Band bottom of a hexagonal array of quantum dots with space group P6₄

A particle in the infinite continuum has H = −∇²/(4π²) + V. The cell is spanned by two unit vectors 120° apart and a perpendicular one of length 0.8. With centres in fractional coordinates, V = −8 in balls of radius 0.14 centred at (2/15, 1/3, 1/6), (0.2, 13/15, 5/6), (1/3, 0.2, 1/2), (2/3, 0.8, 1/2), (0.8, 2/15, 5/6) and (13/15, 2/3, 1/6); and V = 0 elsewhere. Bound its least energy E₀.

Bounds are rounded outwards (lower ones down, upper ones up), and each term in a sum's upper bound is rounded up. Percentage widths come from the printed numbers.

The balls fill f = 6×(4π/3)×0.14³/(0.8×√3/2) ≈ 0.0995413 of the cell. So ⟨V⟩ ≈ −0.7963, its variance is σ² ≈ 5.737, and −8 ≤ E₀ ≤ −0.79. Wave vectors are listed in the reciprocal basis, so exp(2πi G·r) is periodic for integers G = (h, j, l), and |G|² = (4/3)[h² + hj + j² + 1.171875l²]. The ground state is periodic, and every wave but the constant has kinetic energy t = |G|² ≥ 4/3. Temple's bound fails, since 4/3 − 8 doesn't exceed ⟨V⟩. Capping all those t at 4/3 lowers H to 4/3 + V minus 4/3 times the projector on the constant. So E is a lower bound if 4/3 + V − E is positive, with harmonic mean at least 4/3. At E = −6.83 that mean is 1/(0.0995413/(4/3 − 1.17) + 0.9004587/(4/3 + 6.83)) ≈ 1.389.

The Fourier coefficients are V(G) = V f F S, where F = 3(sin x − x cos x)/x³ at x = 2π|G| × radius, and S is the mean of exp(−2πi G·r) over the centres. Let w sum |V(G)|² over a set of equivalent G, so that by Parseval the w total σ². Among the first shells, it vanishes for (0, 0, 1) and (0, 0, 2). Off the constant, H ≥ t − 8, so by the Schur complement any E below −20/3 with Σ w/(t − 8 − E) ≤ ⟨V⟩ − E is a lower bound. Try E = −6.69, with F and w calculated from unrounded values:

G | count | t | x | F | S | w | w/(t − 1.31) ≤
(1, 0, 0) | 6 | 4/3 | 1.02 | 0.901 | 0.159 | 0.0784 | 3.360
(1, 0, 1) | 12 | 139/48 | 1.50 | 0.793 | 0.330 − 0.104i | 0.5721 | 0.361
(1, 1, 0) | 6 | 4 | 1.76 | 0.723 | −0.348 | 0.240 | 0.090
(2, 0, 0) | 6 | 16/3 | 2.03 | 0.644 | −0.471 | 0.3500 | 0.087
(1, 1, 1) | 12 | 5.5625 | 2.07 | 0.631 | 0.315 + 0.546i | 1.204 | 0.284
(2, 0, 1) | 12 | 331/48 | 2.31 | 0.559 | 0.014 − 0.203i | 0.0987 | 0.018

The remaining 3.194, or 56% of σ², has t ≥ 91/12 and adds at most 0.510. The total, 4.710, is under ⟨V⟩ − E ≥ 5.893, so E₀ ≥ −6.69, which beats −6.83.

In real space, cut out a ball of radius 0.197 around each dot, with a free (Neumann) wall, which can only lower the energy. These don't overlap, and H ≥ 0 between them. At E = −3.8 the radial solution sin(qr)/r has q ≈ 12.877, no node, and u′/u ≈ −10.18 at r = 0.14. The outer solution, with decay rate 12.25 and no slope at the wall, has the lower value −10.23 there. Joined, they make a positive u with Hu ≥ Eu, so E₀ ≥ −3.8, which is better than −6.69.

Now keep all waves below t = Λ, and write [g] for a function's matrix in them. Schur's bound subtracts ([V²] − [V]²)/(Λ − 8 − E) from [V]. Capping the kinetic energy at Λ replaces [V] by [1/(Λ + V − E)]⁻¹ − Λ + E, since a positive g is at least [1/g]⁻¹. Either way, E is a lower bound if t plus that matrix has no eigenvalue below E.

waves | Λ | Ritz (upper) | Schur | capped | width/(⟨V⟩ − E₀) | time
1 | 4/3 | −0.79 | −7.52 | −6.83 | 351% | 9 ms
21 | 4 | −1.03 | −6.40 | −4.82 | 220% | 22 ms
47 | 6.90 | −1.68 | −5.03 | −3.61 | 112% | 17 ms
149 | 14.1 | −2.27 | −3.15 | −2.82 | 32% | 85 ms
393 | 26.9 | −2.50 | −2.67 | −2.64 | 8.1% | 0.97 s
977 | 148/3 | −2.516 | −2.586 | −2.579 | 3.7% | 12 s

So −2.579 ≤ E₀ ≤ −2.516. The table's percentages take ⟨V⟩ − E₀ as 1.7197. From 149 waves on, the width falls about as Λ^−1.7. The Ritz state has kinetic energy 2.3, and 60% of its weight in the balls, which fill 10%.

Second-order perturbation theory has Σw/t ≈ 0.059 + 0.198 + 0.060 + 0.066 + 0.216 + 0.014, plus at most 0.422. Its energy, in [−1.84, −1.40], is provably too high.

At other strengths:

V scaled by | ⟨V⟩ | capped, one wave | E₀ from 393 waves
−1 | 0.80 | 0.11 | [0.376, 0.396]
0.25 | −0.20 | −0.95 | [−0.265, −0.260]
1 | −0.80 | −6.83 | [−2.64, −2.50]
4 | −3.19 | −30.81 | [−24.0, −22.8]